Three charges: a lower bound from the local energy, built term by term

Particles 1, 2 and 3 move with masses 1, 2 and 0.5 and charges −1, −1 and 2, and their centre of mass is at rest. The distances of 1 and 2 from 3 are a and b, and from each other u. Throughout, ∇² stands for Σ∇ᵢ²/mᵢ and ∇f·∇g for Σ∇ᵢf·∇ᵢg/mᵢ, summed over the moving particles. E is the ground-state energy. In units with ħ = 1, in which the Coulomb energy of unit charges at unit distance is 1,
  H = −∇²/2 + V, with V = −2/a − 2/b + 1/u.
A large variational calculation gives E ≈ −1.13087 (computed), and the continuum starts at −0.8. The task is to prove a lower bound without a basis set.

The configurations are |a − b| ≤ u ≤ a + b. The cosines of the triangle's angles at 1, 2 and 3 are c₁ = (a² + u² − b²)/(2au), c₂ = (b² + u² − a²)/(2bu) and c = (a² + b² − u²)/(2ab). The lowest state is unique and has no nodes, so it is a function of a, b and u. With Δ = ∇²,
  |∇a|² = 3, |∇b|² = 5/2, |∇u|² = 3/2, ∇a·∇b = 2c, ∇a·∇u = c₁, ∇b·∇u = c₂/2, Δa = 6/a, Δb = 5/b, Δu = 3/u.

The local energy of φ = exp(−S) is
  W = Hφ/φ = V + ΔS/2 − |∇S|²/2.
For any state ψ of this form, integration by parts gives ⟨ψ|H − W|ψ⟩ = ∫|∇ψ − ψ∇φ/φ|²/2 ≥ 0, so E ≥ inf W (Barta's inequality). Here S must be finite inside the region. It may have cusps, but no kink across a surface, which would add a delta function to W. W is concave in the coefficients of S, so optimizing them is a convex problem with one constraint for each configuration, and only a few constraints are active. Adding a multiple of f to S changes W at the rate Δf/2 − ∇S·∇f. It can raise the best bound by at most its coefficient times the sum of these rates, weighted by the active constraints' Lagrange multipliers. Limits are for ε → 0⁺. Where W diverges, the constraint is that its leading coefficient is not negative, and the rates are those of that coefficient. The rates use the printed coefficients. Multipliers and optimized values are only computed. The multipliers add up to 1, apart from those where W diverges, and negligible ones are left out. “Proved” means that W ≥ the bound, with its denominators cleared, was verified rigorously for all configurations by Bernstein subdivision. Proved bounds are rounded down, and the gaps and their percentages come from the bounds and E as printed.

Start with S = αa + βb + γu, for which
  W = (3α − 2)/a + (5β − 4)/(2b) + (3γ + 2)/(2u) − 3α²/2 − 5β²/4 − 3γ²/4 − 2αβc − αγc₁ − βγc₂/2.
With γ = 0, β = 0.8 and α = 0.67, E ≥ −2.55 is proved, which leaves a gap of 1.4 to the computed E.
At the optimum, the active constraints are:
  (1) a = 1/ε + 2, b = 2, u = 1/ε (particle 1 far away, in line on the same side of 3): W → −3α²/2 − 2αβ − αγ − 5β²/4 + βγ/2 − 3γ²/4 + 5β/4 − 1, multiplier 0.5
  (2) a = 2, b = 1/ε + 2, u = 1/ε (particle 2 far away, in line on the same side of 3): W → −3α²/2 − 2αβ + αγ − 5β²/4 − βγ/2 − 3γ²/4 + 3α/2 − 1, multiplier 0.5
  (3) a = 2 + ε, b = ε, u = 2 (particle 2 at 3, in line on the same side of 3): εW → 5β/2 − 2, multiplier 1.1
  (4) a = ε, b = 2 + ε, u = 2 (particle 1 at 3, in line on the same side of 3): εW → 3α − 2, multiplier 0.95
Constraint (1) lies on a = 1/ε + ℓ, b = ℓ, u = 1/ε for some ℓ, where
  W → (5β − 4)/(2ℓ) − 3(α + 2β/3 + γ/3)²/2 − 7(β − γ)²/12.

Each new term comes from a scan of simple ones, with constants sized from the variational wave function. Every candidate in turn is added, with all the coefficients roughly optimized, and one is picked by how much of the gap it closes, with a penalty for a long Δf. The other candidates shown are sampled afterwards, favouring those that gain, but leaving out any that beat it or nearly tie. Pairs of the candidates shown are tried too, though some may be skipped. A pair is kept only if it looks clearly better than those tried that include the term picked and have no tiny coefficient. The search also tries dropping a term that it added earlier, or changing any constant in it. These tries are reported only when they are adopted.

Round 1. About 180 candidates are tried for a term δf, including these:
  f = b/(5 + a + u), Δf = 5/(b(5 + a + u)) − (4c + c₂)/(5 + a + u)² − 6b/(a(5 + a + u)²) − 3b/(u(5 + a + u)²) + b(9 + 4c₁)/(5 + a + u)³.
  f = ln(5 − a + b + u), Δf = −6/(a(5 − a + b + u)) + 5/(b(5 − a + b + u)) + 3/(u(5 − a + b + u)) − (7 − 4c − 2c₁ + c₂)/(5 − a + b + u)².
  f = u², Δf = 9. It makes ε²W → −3δ² at a = 1/ε + 2, b = 2, u = 1/ε, so δ = 0.
  f = ab/(a + b + u), Δf = 5a/(b(a + b + u)) + 6b/(a(a + b + u)) + 4c/(a + b + u) − a(10 + 4c + c₂)/(a + b + u)² − 3ab/(u(a + b + u)²) − 2b(6 + 2c + c₁)/(a + b + u)² + 2ab(7 + 4c + 2c₁ + c₂)/(a + b + u)³.
Two more from the sample are left out, because their weighted sums of rates are unreliable.
With all the coefficients optimized again:
  f | rates at (1), (2), (3), (4) | weighted sum | best δ | bound
  b/(5 + a + u) | 0, 0, 0.28, −0.12 | 0.19 | no gain (meaning under about 1% of what is left to gain)
  ln(5 − a + b + u) | 0.25, 0, 0.5, −0.33 | 0.36 | no gain
  ab/(a + b + u) | −1.0, −1.1, 1.3, 1.5 | 1.8 | 0.31 | −2.13
Keep ab/(a + b + u), so that S = αa + βb + γu + δab/(a + b + u).
With δ = 0.3, γ = 0.3, β = 0.65 and α = 0.52, E ≥ −2.15 is proved, which leaves a gap of 1.0.
At the optimum, the active constraints are:
  (1) a = 2/ε, b = 1/ε, u = 1/ε (both far away, in line on the same side of 3): W → −3α²/2 − 2αβ − αγ − αδ − 5β²/4 + βγ/2 − 5βδ/4 − 3γ²/4 + γδ/4 − 5δ²/16, multiplier 1
  (2) a = 2 + ε, b = ε, u = 2 (particle 2 at 3, in line on the same side of 3): εW → 5β/2 + 5δ/4 − 2, multiplier 0.64
  (3) a = 0.45ε, b = ε, u = 1.45ε (both at 3, in line on opposite sides of 3): the coefficient of 1/ε in W, multiplier 0.52

Round 2. About 180 candidates are tried for a term ηf, including these:
  f = ln(20 + b²), Δf = 15/(20 + b²) − 10b²/(20 + b²)².
  f = 1/(5 + a + u), Δf = −6/(a(5 + a + u)²) − 3/(u(5 + a + u)²) + (9 + 4c₁)/(5 + a + u)³.
  f = ln(5 + b²), Δf = 15/(5 + b²) − 10b²/(5 + b²)².
  f = ln(2 + a + b), Δf = 6/(a(2 + a + b)) + 5/(b(2 + a + b)) − (11 + 8c)/(2(2 + a + b)²).
With all the coefficients optimized again:
  f | rates at (1), (2), (3) | weighted sum | best η | bound
  ln(20 + b²) | 0, 0, 0 | 0 | no gain
  1/(5 + a + u) | 0, 0, −0.31 | −0.16 | −14 | −1.51
  ln(5 + b²) | 0, 0, 0 | 0 | no gain
  ln(2 + a + b) | 0, 0.63, 4.6 | 2.8 | 0.66 | −1.37
Keep ln(2 + a + b), so that S = αa + βb + γu + δab/(a + b + u) + η ln(2 + a + b).
With η = 0.7, δ = 1.02, γ = 0.4, β = 0.32 and α = 0.16, E ≥ −1.39 is proved, which leaves a gap of 0.26.
At the optimum, the active constraints are:
  (1) a = 0.97, b = 1.02, u = 1.49 (97° apart as seen from 3): multiplier 0.504
  (2) a = 5.2, b = 1.4, u = 3.8 (in line on the same side of 3): multiplier 0.49
  (3) a = 0.5, b = 0.5, u = 1 (in line on opposite sides of 3): multiplier 0.006
  (4) a = ε, b = 1/ε + ε, u = 1/ε (particle 1 at 3, particle 2 far away, in line on the same side of 3): εW → 3α + 3δ/2 − 2, multiplier 0.14

Round 3. About 180 candidates are tried for a term ζf, including these:
  f = b²/(2 + a + u)², Δf = 15/(2 + a + u)² − 12b²/(a(2 + a + u)³) − 6b²/(u(2 + a + u)³) − 4b(4c + c₂)/(2 + a + u)³ + 3b²(9 + 4c₁)/(2 + a + u)⁴.
  f = b(u − a)/(5 + a + u).
  f = bu/(b + u), Δf = −(a²bu − 3b⁴ − b³u − bu³ − 5u⁴)/(bu(b + u)³).
  f = 1/(20 + a + u), Δf = −6/(a(20 + a + u)²) − 3/(u(20 + a + u)²) + (9 + 4c₁)/(20 + a + u)³.
  f = u²/(3 + u), Δf = 9/(3 + u) − 9u/(3 + u)² + 3u²/(3 + u)³.
  f = (u − a)/(5 + b), Δf = −6/(a(5 + b)) + 3/(u(5 + b)) − 5(u − a)/(b(5 + b)²) + (4c − c₂)/(5 + b)² + 5(u − a)/(5 + b)³.
  f = u(a − b)/(2 + a + b).
The rates are left out, because not all their weighted sums are reliable.
With all the coefficients optimized again:
  f | best ζ | bound
  b²/(2 + a + u)² | 0.19 | −1.354
  b(u − a)/(5 + a + u) | −0.096 | −1.348
  bu/(b + u) | −0.046 | −1.351
  1/(20 + a + u) | 25 | −1.365
  u²/(3 + u) | 0.91 | −1.298
  (u − a)/(5 + b) | 0.30 | −1.354
  u(a − b)/(2 + a + b) | 0.011 | −1.358
Keep u²/(3 + u), so that S = αa + βb + γu + δab/(a + b + u) + η ln(2 + a + b) + ζu²/(3 + u).
With ζ = 0.9, η = 0.83, δ = 1.1, γ = −0.3, β = 0.27 and α = 0.117, E ≥ −1.305 is proved, which leaves a gap of 0.17.
At the optimum, the active constraints are:
  (1) a = 6.1, b = 1.5, u = 5.2 (47° apart as seen from 3): multiplier 0.52
  (2) a = 0.99, b = 0.96, u = 1.27 (81° apart as seen from 3): multiplier 0.47
  (3) a = 1/ε², b = 1/ε, u = 1/ε² + 1/ε (both far away, in line on opposite sides of 3): multiplier 0.01
  (4) a = ε, b = 1/ε + ε, u = 1/ε (particle 1 at 3, particle 2 far away, in line on the same side of 3): εW → 3α + 3δ/2 − 2, multiplier 0.12
  (5) a = ε, b = ε, u = 2ε (both at 3, in line on opposite sides of 3): εW → 3α + 5β/2 + 3γ/4 + 25δ/64 + 11η/4 − 7/2, multiplier 0.013

Round 4. About 170 candidates are tried for a term κf, including these:
  f = (a − b)²/(2 + a + b)³, Δf = 12(a − b)/(a(2 + a + b)³) − 10(a − b)/(b(2 + a + b)³) + (11 − 8c)/(2 + a + b)³ − 18(a − b)²/(a(2 + a + b)⁴) − 15(a − b)²/(b(2 + a + b)⁴) − 6(a − b)/(2 + a + b)⁴ + 6(11 + 8c)(a − b)²/(2 + a + b)⁵.
  f = (b − u)²/(2 + b + u)², Δf = 10(b − u)/(b(2 + b + u)²) − 6(b − u)/(u(2 + b + u)²) + 2(4 − c₂)/(2 + b + u)² − 10(b − u)²/(b(2 + b + u)³) − 6(b − u)²/(u(2 + b + u)³) − 8(b − u)/(2 + b + u)³ + 6(4 + c₂)(b − u)²/(2 + b + u)⁴.
  f = ln(2 + b + u), Δf = 5/(b(2 + b + u)) + 3/(u(2 + b + u)) − (4 + c₂)/(2 + b + u)².
  f = ln(5 + b + u), Δf = 5/(b(5 + b + u)) + 3/(u(5 + b + u)) − (4 + c₂)/(5 + b + u)².
With all the coefficients optimized again:
  f | rates at (1), (2), (3), (4), (5) | weighted sum | best κ | bound
  (a − b)²/(2 + a + b)³ | 0.020, 0.080, 0, 0, 0 | 0.048 | 1.9 | −1.234
  (b − u)²/(2 + b + u)² | 0.17, 0.20, 0, 0, 0 | 0.18 | 0.33 | −1.245
  ln(2 + b + u) | −0.142, 0.137, 0, 0, 1.63 | 0.012 | no gain
  ln(5 + b + u) | −0.10, 0.11, 0, 0, 0.65 | 0.0082 | no gain
Keep (a − b)²/(2 + a + b)³, so that S = αa + βb + γu + δab/(a + b + u) + η ln(2 + a + b) + ζu²/(3 + u) + κ(a − b)²/(2 + a + b)³.
With κ = 1.9, ζ = 0.9, η = 0.88, δ = 1.15, γ = −0.32, β = 0.24 and α = 0.093, E ≥ −1.238 is proved, which leaves a gap of 0.11.
At the optimum, the active constraints are:
  (1) a = 2.46, b = 1.06, u = 2.12 (59° apart as seen from 3): multiplier 0.89
  (2) a = 1/ε², b = 1/ε, u = 1/ε² + 1/ε (both far away, in line on opposite sides of 3): multiplier 0.11
  (3) a = ε, b = 1/ε + ε, u = 1/ε (particle 1 at 3, particle 2 far away, in line on the same side of 3): εW → 3α + 3δ/2 − 2, multiplier 0.094
  (4) a = ε, b = ε, u = 2ε (both at 3, in line on opposite sides of 3): εW → 3α + 5β/2 + 3γ/4 + 25δ/64 + 11η/4 − 7/2, multiplier 0.073
  (5) a = ε, b = 3 + ε, u = 3 (particle 1 at 3, in line on the same side of 3): εW → 3α + 1.5δ + 0.6η − 0.2736κ − 2, multiplier 0.073

Round 5. About 170 candidates are tried for a term νf, including these:
  f = (b − u)²/(3 + a)², Δf = 10(b − u)/(b(3 + a)²) − 6(b − u)/(u(3 + a)²) + 2(4 − c₂)/(3 + a)² − 12(b − u)²/(a(3 + a)³) + 8(b − u)(c₁ − 2c)/(3 + a)³ + 18(b − u)²/(3 + a)⁴.
  f = u/(2 + a + b), Δf = 3/(u(2 + a + b)) − (2c₁ + c₂)/(2 + a + b)² − 6u/(a(2 + a + b)²) − 5u/(b(2 + a + b)²) + u(11 + 8c)/(2 + a + b)³.
  f = au/(20 + a + b + u).
  f = ln(50 + b² + u²), Δf = 2(600 + a² + 6b² + 8u²)/(50 + b² + u²)².
With all the coefficients optimized again:
  f | rates at (1), (2), (3), (4), (5) | weighted sum | best ν | bound
  (b − u)²/(3 + a)² | 0.17, 0, 0, 0, 0 | 0.15 | 0.12 | −1.218
  u/(2 + a + b) | 0.15, 0, 0, 0.38, −0.36 | 0.13 | 0.29 | −1.212
  au/(20 + a + b + u) | −0.043, 0.39, 1.5, 0, 0.35 | 0.17 | 0.035 | −1.230
  ln(50 + b² + u²) | 0.077, 0, 0, 0, 0 | 0.069 | 0.37 | −1.217
Keep u/(2 + a + b), so that S = αa + βb + γu + δab/(a + b + u) + η ln(2 + a + b) + ζu²/(3 + u) + κ(a − b)²/(2 + a + b)³ + νu/(2 + a + b).
With ν = 0.3, κ = 1.5, ζ = 0.93, η = 0.83, δ = 1.14, γ = −0.38, β = 0.256 and α = 0.115, E ≥ −1.216 is proved, which leaves a gap of 0.085.

So far, S = 0.115a + 0.256b − 0.38u + 1.14ab/(a + b + u) + 0.83 ln(2 + a + b) + 0.93u²/(3 + u) + 1.5(a − b)²/(2 + a + b)³ + 0.3u/(2 + a + b)
gives E ≥ −1.216. The gap is 6.0% of the first one, and 26% of the binding energy. Optimized, all the terms give −1.212, and leaving out one that was added earlier would give:
  without ab/(a + b + u): −2.53
  without ln(2 + a + b): −1.65
  without u²/(3 + u): −1.293
  without (a − b)²/(2 + a + b)³: −1.272

The search went further. Those steps are left out, as each gained little or was not proved, but they did lead to a better bound. The best one proved is E ≥ −1.203, which leaves a gap of 0.072, and comes from
  S = 0.1623a + 0.3b − 0.38u + 1.07ab/(a + b + u) + 0.73 ln(2 + a + b) + 0.9u²/(3 + u) + 1.4(a − b)²/(2 + a + b)³ + 0.33u/(2 + a + b) − 0.06a²/(10 + a).